Do the charges −1, −1 and 1.1 bind at masses 1, 1 and ∞?

In the 3D continuum (ħ = 1), three particles with masses 1, 1 and ∞ and charges −1, −1 and 1.1 have
H = p₁²/2 + p₂²/2 + 1/r₁₂ − 1.1/r₁₃ − 1.1/r₂₃.
E is the bottom of the spectrum, with particle 3 fixed, with no exchange symmetry imposed.

Final and intermediate bounds are rounded outwards (lower ones down, upper ones up), with their coefficients rounded in the safe direction and the limit on ε down. Percentages come from the printed numbers.

1. The threshold. The atom 13 has reduced mass 1 and energy −0.605, so binding means E < −0.605. Far away, particle 2 feels −1/(10r), which guarantees some binding but not how much.

2. One exponential. Any state's mean energy bounds E from above. Put r₁₂ = x + y, r₁₃ = x + z, r₂₃ = y + z, with volume r₁₂r₁₃r₂₃ dx dy dz. For the weight exp(−αx − βy − γz), let Π = αβγ. In units of 1/Π³, the overlap (the integral of 1) is 2(α + β + γ)(αβ + αγ + βγ) − 4Π, and the integral of 1/r₁₂ is 2α²β² + (α + β + γ)Π. By parts, ψ = e^(−F) has ⟨p²⟩ = ⟨∇²F⟩/2. Between two exponentials with exponents a, b and a′, b′ at a particle, its p² gives (a + b)(a′ + b′) − (ab′ + a′b)(1 − cos θ), with θ the angle there, and the integral of 1 − cos θ₁ is 4α²(β + γ). Take ψ = exp(r₁₂/2 − 2r₁₃ − 2r₂₃).
ψ² has (α, β, γ) = (3, 3, 8), Π = 72 and overlap 2·14·57 − 4·72 = 1308. 1/r₁₂ gives 2·9² + 1008 = 1170, 1/r₁₃ gives 2·24² + 1008 = 2160 and 1/r₂₃ gives 2·24² + 1008 = 2160.
Then p₁² gives −(1/2)·1170 + 2·2160 = 3735 and p₂² gives −(1/2)·1170 + 2·2160 = 3735. The kinetic energy is (1/2)·3735 + (1/2)·3735 = 3735 and the net attraction is −1170 + 1.1·2160 + 1.1·2160 = 3582.
Multiplying the exponents by λ gives ⟨H⟩ ≤ 2.8556λ² − 2.7385λ. At λ ≈ 0.4795, E ≤ −2.7385²/(4·2.8556) ≤ −0.6565. That is 8.5% below −0.605.

3. Two exponentials. Take ψ = φ + χ, with φ = exp(r₁₂ − 8r₁₃ − 4r₂₃) and χ = exp(r₁₂ − 4r₁₃ − 8r₂₃).
φ² has (α, β, γ) = (14, 6, 24), Π = 2016 and overlap 2·44·564 − 4·2016 = 41568. 1/r₁₂ gives 2·84² + 88704 = 102816, 1/r₁₃ gives 2·336² + 88704 = 314496 and 1/r₂₃ gives 2·144² + 88704 = 130176.
Then p₁² gives −102816 + 8·314496 = 2413152 and p₂² gives −102816 + 4·130176 = 417888. The kinetic energy is (1/2)·2413152 + (1/2)·417888 = 1415520 and the net attraction is −102816 + 1.1·314496 + 1.1·130176 = 386323.2.
φχ has (α, β, γ) = (10, 10, 24), Π = 2400 and overlap 2·44·580 − 4·2400 = 41440. 1/r₁₂ gives 2·100² + 105600 = 125600, 1/r₁₃ gives 2·240² + 105600 = 220800 and 1/r₂₃ gives 2·240² + 105600 = 220800. The three 1 − cos θ give 13600, 13600 and 46080.
Then p₁² gives 21·41440 + 12·13600 = 1033440 and p₂² gives 21·41440 + 12·13600 = 1033440. The kinetic energy is (1/2)·1033440 + (1/2)·1033440 = 1033440 and the net attraction is −125600 + 1.1·220800 + 1.1·220800 = 360160.
χ² mirrors φ², so φχ counts with the relative weight (21/25)³ = 0.592704. The sums are about 66129.7 for the norm, 2028040 for the kinetic energy and 599791 for the attraction.
Multiplying the exponents by λ gives ⟨H⟩ ≤ 30.668λ² − 9.0699λ. At λ ≈ 0.1479, E ≤ −9.0699²/(4·30.668) ≤ −0.6705.

4. Bazley's lower bound. Without 1/r₁₂ the ground state is exp(−1.1r₁₃ − 1.1r₂₃), at −0.605 − 0.605 = −1.21, and the next level is 0.45375 higher. The bare ground state has ⟨r₁₂⟩ = 35/(16·1.1) = 175/88, so by Cauchy–Schwarz 1/r₁₂ is at least 1/(175/88) times its projector. That lifts this one state and leaves the next level where it is.
E ≥ −1.21 + min(1/(175/88), 0.45375) ≥ −0.7563.

Result: −0.7563 ≤ E ≤ −0.6705. The system is bound by at least 0.6705 − 0.605 = 0.0655, or about 10.8% of the atom's binding energy. A large basis gives −0.6748 (uncertified), so the proof finds about 94% of the binding.
Step 3's state has ⟨1/r₁₂⟩ ≤ 0.397, ⟨1/r₁₃⟩ ≈ 0.790 and ⟨1/r₂₃⟩ ≈ 0.790. So it stays below −0.605 while the coefficient of 1/r₁₂ is under 1 + 0.0655/0.397 ≥ 1.16. Its symmetry also makes ⟨H⟩ the same for the inverse masses 1 ± ε, whose threshold is −0.605/(1 − ε). Since 1 − 0.605/0.6705 > 0.097, those bind for all ε ≤ 0.097.

Second case. Three particles with masses 1, 1 and ∞ and charges −1, −1.05 and 1.1 have
H = p₁²/2 + p₂²/2 + 1.05/r₁₂ − 1.1/r₁₃ − 1.155/r₂₃.

1. The threshold. The atom 13 has reduced mass 1 and energy −0.605 and the atom 23 has reduced mass 1 and energy −0.6670125, so binding means E < −0.6670125. Far away, particle 1 feels −1/(20r), which guarantees some binding but not how much.

2. One exponential. Take ψ = exp(r₁₂/2 − 2r₁₃ − 5r₂₃/2).
ψ² has (α, β, γ) = (3, 4, 9), Π = 108 and overlap 2·16·75 − 4·108 = 1968. 1/r₁₂ gives 2·12² + 1728 = 2016, 1/r₁₃ gives 2·27² + 1728 = 3186 and 1/r₂₃ gives 2·36² + 1728 = 4320.
Then p₁² gives −(1/2)·2016 + 2·3186 = 5364 and p₂² gives −(1/2)·2016 + (5/2)·4320 = 9792. The kinetic energy is (1/2)·5364 + (1/2)·9792 = 7578 and the net attraction is −1.05·2016 + 1.1·3186 + 1.155·4320 = 6377.4.
Multiplying the exponents by λ gives ⟨H⟩ ≤ 3.8507λ² − 3.2405λ. At λ ≈ 0.4208, E ≤ −3.2405²/(4·3.8507) ≤ −0.6817. That is 2.2% below −0.6670125.

3. Two exponentials. Take ψ = φ + 0.8χ, with φ = exp(r₁₂ − 7r₁₃ − 4r₂₃) and χ = exp(r₁₂ − 3r₁₃ − 7r₂₃).
φ² has (α, β, γ) = (12, 6, 22), Π = 1584 and overlap 2·40·468 − 4·1584 = 31104. 1/r₁₂ gives 2·72² + 63360 = 73728, 1/r₁₃ gives 2·264² + 63360 = 202752 and 1/r₂₃ gives 2·132² + 63360 = 98208.
Then p₁² gives −73728 + 7·202752 = 1345536 and p₂² gives −73728 + 4·98208 = 319104. The kinetic energy is (1/2)·1345536 + (1/2)·319104 = 832320 and the net attraction is −1.05·73728 + 1.1·202752 + 1.155·98208 = 259043.04.
φχ has (α, β, γ) = (8, 9, 21), Π = 1512 and overlap 2·38·429 − 4·1512 = 26556. 1/r₁₂ gives 2·72² + 57456 = 67824, 1/r₁₃ gives 2·168² + 57456 = 113904 and 1/r₂₃ gives 2·189² + 57456 = 128898. The three 1 − cos θ give 7680, 9396 and 29988.
Then p₁² gives 12·26556 + 10·7680 = 395472 and p₂² gives 18·26556 + 11·9396 = 581364. The kinetic energy is (1/2)·395472 + (1/2)·581364 = 488418 and the net attraction is −1.05·67824 + 1.1·113904 + 1.155·128898 = 202956.39.
χ² has (α, β, γ) = (4, 12, 20), Π = 960 and overlap 2·36·368 − 4·960 = 22656. 1/r₁₂ gives 2·48² + 34560 = 39168, 1/r₁₃ gives 2·80² + 34560 = 47360 and 1/r₂₃ gives 2·240² + 34560 = 149760.
Then p₁² gives −39168 + 3·47360 = 102912 and p₂² gives −39168 + 7·149760 = 1009152. The kinetic energy is (1/2)·102912 + (1/2)·1009152 = 556032 and the net attraction is −1.05·39168 + 1.1·47360 + 1.155·149760 = 183942.4.
Relative to φ², the other two have the weights 1.6·(22/21)³ ≈ 1.839629 and 0.64·(33/20)³ = 2.87496. The sums are about 145092 for the norm, 3329400 for the kinetic energy and 1161230 for the attraction.
Multiplying the exponents by λ gives ⟨H⟩ ≤ 22.947λ² − 8.0034λ. At λ ≈ 0.1744, E ≤ −8.0034²/(4·22.947) ≤ −0.6978.

4. Bazley's lower bound. Without 1.05/r₁₂ the ground state is exp(−1.1r₁₃ − 1.155r₂₃), at −0.605 − 0.6670125 = −1.2720125, and the next level is 0.45375 higher. The bare ground state has ⟨r₁₂⟩ = 3/2.2 + 3/2.31 − (3·1.1² + 7·1.1·1.155 + 3·1.155²)/(2·2.255³) ≤ 1.942, so by Cauchy–Schwarz 1.05/r₁₂ is at least 1.05/1.942 times its projector.
E ≥ −1.2720125 + min(1.05/1.942, 0.45375) ≥ −0.8183.

Result: −0.8183 ≤ E ≤ −0.6978. The system is bound by at least 0.6978 − 0.6670125 ≥ 0.0307, or about 4.6% of the atom's binding energy. A large basis gives −0.7027 (uncertified), so the proof finds about 86% of the binding.
Step 3's state has ⟨1/r₁₂⟩ ≤ 0.374, ⟨1/r₁₃⟩ ≈ 0.659 and ⟨1/r₂₃⟩ ≈ 0.921. So it stays below −0.6670125 while the coefficient of 1/r₁₂ is under 1.05 + 0.0307/0.374 ≥ 1.132.